A parabolic quantum dot with Dresselhaus coupling in a magnetic field

An electron in the continuum plane has H = ½π² + 18r² + (1/3)(σ_xπ_x − σ_yπ_y), with π = p + 1.75(−y, x) for a field B = 3.5, Pauli matrices σ and ħ = m = e = 1. Enclose E, the lowest level with J = L_z − σ_z/2 = 1/2.

Bounds, including intermediate ones, are rounded outwards (lower ones down, upper ones up). Relative gaps and percentages come from the printed numbers.

The Fock–Darwin frequencies are Ω = √(36 + 3.0625) = 6.25 and Ω ± B/2 = 8 and 4.5. With n₊ and n₋ circular quanta, L_z = n₊ − n₋ and the energy is 6.25 + 8n₊ + 4.5n₋. The coupling raises n₊ while turning ↓ to ↑, with the squared element (1/3·8)²(n₊ + 1)/6.25 = (256/225)(n₊ + 1), and raises n₋ while turning ↑ to ↓, with 0.36(n₋ + 1). The sector is a chain with energies aᵢ and bonds bᵢ from i to i + 1:
i | n₊, n₋, spin | aᵢ | bᵢ²
0 | 0, 0, ↓ | 6.25 | 256/225
1 | 1, 0, ↑ | 14.25 | 0.36
2 | 1, 1, ↓ | 18.75 | 512/225
3 | 2, 1, ↑ | 26.75 | 0.72
4 | 2, 2, ↓ | 31.25 | 256/75
5 | 3, 2, ↑ | 39.25 | 1.08

Read as a gauge field, the coupling costs 1/9, and the diamagnetic inequality gives H ≥ 6 − 1/9 = 53/9. Completing a square on each mode instead leaves 6.25 − 32/225 for ↓ and 6.25 − 0.08 for ↑, so H ≥ 5497/900.

Cutting the chain gives upper bounds. For lower bounds, Cauchy–Schwarz trades each bond b of the tail for shifts −w and −b²/w of its two sites. If the tail then stays above ε, there are at most as many levels below ε as negative pivots dᵢ = aᵢ − ε − bᵢ²/dᵢ₊₁.

Keep 3 sites, with w alternating between 0.12 and 0.029 from b₂ on. Site 3 becomes 26.75 − 0.029 − (512/225)/0.12 ≥ 7.7580370, and site 4 becomes 31.25 − 0.12 − 0.72/0.029 ≥ 6.3024137. Every two sites these rise by 3.0 and 0.086. At ε = 6.1097329:
  d₂ = 12.6402671 − 0.12 ≈ 12.520267
  d₁ = 8.1402671 − 0.36/12.520267 ≈ 8.11151372
  d₀ = 0.1402671 − (256/225)/8.11151372 ≈ 0.000000090
With no negative pivots, E ≥ 6.1097329. The plain cut at ε = 6.1097377 has
  d₂ = 12.6402623
  d₁ = 8.1402623 − 0.36/12.640262 ≈ 8.11178188
  d₀ = 0.1402623 − (256/225)/8.11178188 ≈ −0.000000073
With one negative pivot, E ≤ 6.1097377.

Keep 4 sites, with w alternating between 0.029 and 0.11 from b₃ on. Site 4 becomes 31.25 − 0.11 − 0.72/0.029 ≥ 6.3124137931, and site 5 becomes 39.25 − 0.029 − (256/75)/0.11 ≥ 8.1906969696. Every two sites these rise by 0.086 and 2.2. At ε = 6.1097333625:
  d₃ = 20.6402666375 − 0.029 ≈ 20.6112666
  d₂ = 12.6402666375 − (512/225)/20.6112666 ≈ 12.529863158
  d₁ = 8.1402666375 − 0.36/12.529863158 ≈ 8.11153527823
  d₀ = 0.1402666375 − (256/225)/8.11153527823 ≈ 0.000000000082
With no negative pivots, E ≥ 6.1097333625. The plain cut at ε = 6.1097333687 has
  d₃ = 20.6402666313
  d₂ = 12.6402666313 − (512/225)/20.640267 ≈ 12.53001827
  d₁ = 8.1402666313 − 0.36/12.53001827 ≈ 8.1115356277
  d₀ = 0.1402666313 − (256/225)/8.1115356277 ≈ −0.000000000075
With one negative pivot, E ≤ 6.1097333687.

In exact arithmetic, with gaps relative to the oscillator energy 6.25:
sites | first w | lower | upper | relative gap | seconds
1 | 0.15 | 6.09 | 6.26 | 0.027 | 0.04
2 | 0.029 | 6.10972 | 6.11023 | 8.2e-5 | 0.04
3 | 0.12 | 6.1097329 | 6.1097377 | 7.7e-7 | 0.04
4 | 0.029 | 6.1097333625 | 6.1097333687 | 9.9e-10 | 0.04

The eigenstate's weights on sites 0 to 3 are about 0.98296, 0.01700, 3.9e-5 and 2.1e-7 (uncertified). They give ⟨σ_z⟩ ≈ −0.966. Second-order perturbation theory from site 0 gives 6.25 − (256/225)/8 ≈ 6.10778, which is below the best lower bound by 0.031% of 6.25.

The lowest level at six values of J:
J | without the coupling | lower | upper
3/2 | 14.25 | 13.97408 | 13.97409
1/2 | 6.25 | 6.10973 | 6.10974
−1/2 | 6.25 | 6.16981 | 6.16982
−3/2 | 10.75 | 10.59235 | 10.59236
−5/2 | 15.25 | 15.01737 | 15.01738
−7/2 | 19.75 | 19.44464 | 19.44465
Of these, J = 1/2 is the lowest. Any other J has n₊ ≥ 2 or n₋ ≥ 4, so its quanta carry at least 16. Completing squares with a share 0.1 of that energy absorbs the coupling, and leaves at least 6.25 + 0.9·16 + min(−(32/225)/0.1, −0.08/0.1) ≥ 19.227, so J = 1/2 is the ground state.